Entropy of a five-state model with exclusions up to second neighbours on the square lattice

Each site of the infinite square lattice is in one of the states a, b, c, d, e. Horizontal, vertical and diagonal neighbours may not form the pairs ae, bd, cd, ce or ee, in either order. All allowed configurations have weight 1. Bound κ = lim Z^(1/N), where Z sums these weights on a rectangle of N sites with free boundaries. The entropy per site is ln κ.

Bounds are rounded outwards (lower ones down, upper ones up), and the gaps between them come from the printed numbers.

Let λₙ and μₙ be the growth factors of Z per row on an open strip and on a cylinder, with rows of n sites. Building Z column by column instead uses a matrix S that is symmetric, because the weights are mirror symmetric. Rayleigh's principle for S, with half of a strip as trial vector, gives κ^(n−m) ≥ λₙ/λₘ for odd m < n, and tr Sⁿ gives κⁿ ≤ μₙ for even n (Calkin–Wilf).

Each growth factor is the top eigenvalue of a transfer matrix T. Rows equivalent under spatial symmetry form one class, as do those joined by a slash, which continue alike. Entry (i, j) sums the weights of all rows of class j that can follow one of class i. Rows that are forbidden, or that nothing can follow, are left out.

Strip of 1, on a, b, c, d, e: T = [1 1 1 1 0; 1 1 1 0 1; 1 1 1 0 0; 1 0 0 1 1; 0 1 0 1 0] has the characteristic factor x⁵ − 4x⁴ + 8x² − 3x − 1, so λ₁ ≈ 3.3877.
Strip of 2, on aa, ab/ac/bc/cc, ad, bb, be, dd, de: T = [1 7 2 1 0 1 0; 1 7 0 1 0 0 0; 1 0 2 0 0 1 0; 1 7 0 1 2 0 0; 0 0 0 1 0 0 0; 1 0 2 0 0 1 2; 0 0 0 0 0 1 0] maps (158, 149, 26, 153, 17, 27, 3) to (1433, 1354, 237, 1388, 153, 243, 27), so 153/17 ≤ λ₂ ≤ 237/26. Numerically, λ₂ ≈ 9.0830. Closing it changes nothing, so μ₂ = λ₂.
Strip of 3, on aaa, aab/aac, aad, aba/abc/aca/acb/acc/bab/bac/bcb/bcc/cac/cbc/ccc, abb/bbc, abe/cbe, ada/dad, add, ade, bad/cad, bbb, bbe, beb/ebe, ddd, dde, ded/ede: T = [1 4 2 17 4 0 2 2 0 4 1 0 0 1 0 0; 1 4 1 17 4 0 0 0 0 2 1 0 0 0 0 0; 1 2 2 0 0 0 2 2 0 2 0 0 0 1 0 0; 1 4 0 17 4 0 0 0 0 0 1 0 0 0 0 0; 1 4 0 17 4 2 0 0 0 0 1 1 0 0 0 0; 0 0 0 0 2 0 0 0 0 0 1 0 0 0 0 0; 1 0 2 0 0 0 2 2 0 0 0 0 0 1 0 0; 1 0 2 0 0 0 2 2 1 0 0 0 0 1 1 0; 0 0 0 0 0 0 0 1 0 0 0 0 0 1 0 0; 1 2 1 0 0 0 0 0 0 2 0 0 0 0 0 0; 1 4 0 17 4 4 0 0 0 0 1 2 2 0 0 0; 0 0 0 0 2 0 0 0 0 0 1 1 0 0 0 0; 0 0 0 0 0 0 0 0 0 0 1 0 0 0 0 0; 1 0 2 0 0 0 2 2 2 0 0 0 0 1 2 2; 0 0 0 0 0 0 0 1 0 0 0 0 0 1 1 0; 0 0 0 0 0 0 0 0 0 0 0 0 0 1 0 0], so λ₃ ≈ 27.177.
Cylinder of 3, on aaa, aab/aac/abb/abc/acc/bbc/bcc/ccc, aad/add, bbb, bbe, ddd, dde: T = [1 25 6 1 0 1 0; 1 25 0 1 0 0 0; 1 0 6 0 0 1 0; 1 25 0 1 3 0 0; 0 0 0 1 0 0 0; 1 0 6 0 0 1 3; 0 0 0 0 0 1 0], so μ₃ ≈ 27.017.
Cylinder of 4, on aaaa, aaab/aaac, aaad, aabb/aabc/aacc/abab/abac/abbc/abcb/abcc/acac/acbc/accc/bbcc/bcbc/bccc/cccc, aadd/adad, abad/acad, abbb/bbbc, abeb/bcbe, addd, aded, bbbb, bbbe, bebe, dddd, ddde, dede: T = [1 8 4 63 6 8 8 0 4 0 1 0 0 1 0 0; 1 8 1 63 0 2 8 0 0 0 1 0 0 0 0 0; 1 2 4 0 6 2 0 0 4 0 0 0 0 1 0 0; 1 8 0 63 0 0 8 0 0 0 1 0 0 0 0 0; 1 0 4 0 6 0 0 0 4 0 0 0 0 1 0 0; 1 2 1 0 0 2 0 0 0 0 0 0 0 0 0 0; 1 8 0 63 0 0 8 2 0 0 1 1 0 0 0 0; 0 0 0 0 0 0 2 0 0 0 1 0 0 0 0 0; 1 0 4 0 6 0 0 0 4 1 0 0 0 1 1 0; 0 0 0 0 0 0 0 0 1 0 0 0 0 1 0 0; 1 8 0 63 0 0 8 8 0 0 1 4 2 0 0 0; 0 0 0 0 0 0 2 0 0 0 1 1 0 0 0 0; 0 0 0 0 0 0 0 0 0 0 1 0 0 0 0 0; 1 0 4 0 6 0 0 0 4 4 0 0 0 1 4 2; 0 0 0 0 0 0 0 0 1 0 0 0 0 1 1 0; 0 0 0 0 0 0 0 0 0 0 0 0 0 1 0 0], so μ₄ ≈ 81.037.

Each eigenvalue lies between a Rayleigh quotient and the largest ratio (Tv)ᵢ/vᵢ of a positive vector (Collatz–Wielandt), and what follows uses those enclosures unrounded, or the exact values. The table takes the best m, and gives the least gap so far in ln κ over the entropy, Δ ≈ 1.10 per site. The time at n = 5 includes finding μ₅.
n | m | κ ≥ | κ ≤ | gap/Δ | time
2 | 1 | 2.6811 | 3.0139 | 11% | <0.01 s
3 | 1 | 2.8323 | – | 5.6% | <0.01 s
4 | 3 | 2.9992 | 3.0004 | 0.036% | 0.01 s
5 | 3 | 2.99975 | – | 0.020% | 0.05 s
6 | 5 | 3.0003140 | 3.0003206 | 0.00020% | 0.4 s
7 | 5 | 3.0003169 | – | 0.00011% | 0.4 s
8 | 7 | 3.000320410 | 3.000320457 | 1.4×10⁻⁶% | 10 s

The trial vector may also weight the states a, b, c, d, e along each side of the strip: (1, 1, 1, 0, 0) lifts √(λ₃/λ₁) from 2.83239 to 3.00015, and (1, 1, 1, 0, 0) lifts √(λ₅/λ₃) from 2.99975693 to 3.00031981.

Altogether 1.098719086 ≤ ln κ ≤ 1.098719102. With activities exp(∓0.0005) for state a, μ₈ gives κ ≤ 2.999820331 and κ ≤ 3.000820836. By convexity, with κ ≥ 3.000320410, its share ρ of the sites obeys 0.33337 ≤ ρ ≤ 0.33356.